Weighted Anderson clusters for a spin-(½, 3/2, ½, 2) Heisenberg strip with four sites, one triangle and one pendant spin per cell

Each cell n ∈ ℤ has spins aₙ, bₙ, cₙ and dₙ of lengths ½, 3/2, ½ and 2 (ħ = 1), and

H = Σₙ [aₙ·bₙ + bₙ·cₙ + aₙ·cₙ + 0.5 (bₙ·dₙ + cₙ·aₙ₊₁)].

Bound the ground-state energy per cell, e, by sharing each coupling among its copies in a finite cluster, equally and then optimally.

Gaps come from the printed, rounded bounds.

If the translates of K add up to H, then e is at least K's lowest level. All bounds are verified and rounded outwards. On the consecutive sites a₁, b₁, c₁, d₁, a₂ (written a₁…a₂), equal shares give

K = a₁·b₁ + b₁·c₁ + a₁·c₁ + (1/2) (b₁·d₁ + c₁·a₂).

The lowest sectors of K begin at −3.043 for total spin 0 (3 multiplets), −4.0132 for 1 (7), −3.762 for 2 (8) and −2.206 for 3 (7). So e ≥ −4.014.

On a₁…b₂, equal shares give

K = (1/2) (a₁·b₁ + a₂·b₂ + b₁·d₁ + c₁·a₂) + b₁·c₁ + a₁·c₁.

The lowest sectors of K begin at −3.921 for total spin ½ (15 multiplets), −3.971 for 3/2 (25), −4.012 for 5/2 (26) and −2.926 for 7/2 (20). So e ≥ −4.012.

The lowest multiplet has ⟨a₁·b₁⟩ = −0.84 and ⟨a₂·b₂⟩ = −1.21. To first order, moving part of a positive coupling to a copy with a higher mean raises the level. Optimizing and rounding gives

K = 0.75 a₁·b₁ + 0.25 a₂·b₂ + b₁·c₁ + a₁·c₁ + 0.5 b₁·d₁ + 0.5 c₁·a₂.

The lowest sectors of K begin at −3.834 for total spin ½, −3.892 for 3/2, −3.9574 for 5/2 and −3.312 for 7/2. So e ≥ −3.958. This cluster's −3.956 in the table below uses the shares before rounding.

Matrix-product states of bond dimension χ give e ≤ −3.705 (χ = 2), −3.897 (χ = 4), −3.921 (χ = 8), −3.925 (χ = 16) and −3.926 (χ = 32 to 48). For 8 of the 15 clusters tried, picked by their results, the table has the lower bound with equal shares, that level's total spin, and the bound with optimized shares. A gap is the distance to −3.926 as a fraction of |e| ≈ 3.926.

cluster | spins | states | equal shares | total spin | gap | optimized | gap | time
a₁…a₂ | 5 | 160 | −4.014 | 1 | 2.2% | −4.014 | 2.2% | 0.02 s
a₁…b₂ | 6 | 640 | −4.012 | 5/2 | 2.2% | −3.956 | 0.76% | 0.04 s
b₁…c₂ | 6 | 640 | −4.309 | 3/2 | 9.8% | −4.264 | 8.6% | 0.03 s
c₁…d₂ | 6 | 800 | −4.014 | degenerate | 2.2% | −4.014 | 2.2% | 0.01 s
d₁…a₃ | 6 | 800 | −4.014 | degenerate | 2.2% | −4.014 | 2.2% | 0.01 s
a₁…c₂ | 7 | 1280 | −4.092 | 2 | 4.2% | −3.955 | 0.74% | 0.1 s
a₁…d₂ | 8 | 6400 | −3.974 | 0 | 1.2% | −3.954 | 0.71% | 0.2 s
a₁…a₃ | 9 | 12800 | −3.975 | ½ | 1.2% | −3.949 | 0.59% | 0.6 s

So −3.949 ≤ e ≤ −3.926. The lower bound comes from the row a₁…a₃, whose shares are listed below. Optimized, a₁…b₂ already beats the −3.974 of eight spins with equal shares. The cluster b₁…c₂, which cuts a₁·b₁, a₁·c₁ on the left and b₂·d₂, c₂·a₃ on the right, leaves an optimized gap of 0.338, which is 11 times the 0.030 of a₁…b₂, which cuts c₀·a₁ on the left and b₂·c₂, a₂·c₂, b₂·d₂ on the right.

On a₁…a₃, the rounded shares below, listed from left to right, prove e ≥ −3.949. At the optimum, some state of the lowest level gives all copies of a term one mean. The means are uncertified.

term | copies' means at equal shares | new shares | common mean at the optimum | trial state
aₙ·bₙ | −1.15, −1.08 | 0.37, 0.63 | −1.080 | −1.078
bₙ·cₙ | −1.07, −1.00 | 0.53, 0.47 | −1.076 | −1.078
aₙ·cₙ | 0.24, 0.21 | 0.52, 0.48 | 0.235 | 0.231
bₙ·dₙ | −3.69, −3.81 | 0.22, 0.28 | −3.756 | −3.748
cₙ·aₙ₊₁ | −0.27, −0.45 | 0.46, 0.04 | −0.299 | −0.258

With coupling J on bₙ·dₙ and cₙ·aₙ₊₁, the cluster a₁…b₂ has these rounded best shares. The upper bounds use χ ≤ 16.

J | equal-share bound | shares of aₙ·bₙ | e ≥ | e ≤
0.25 | −3.043 | 0.9, 0.1 | −3.006 | −2.993
0.75 | −5.071 | 0.75, 0.25 | −5.023 | −4.978
1 | −6.236 | 0.75, 0.25 | −6.166 | −6.111
1.5 | −8.649 | 0.6, 0.4 | −8.576 | −8.514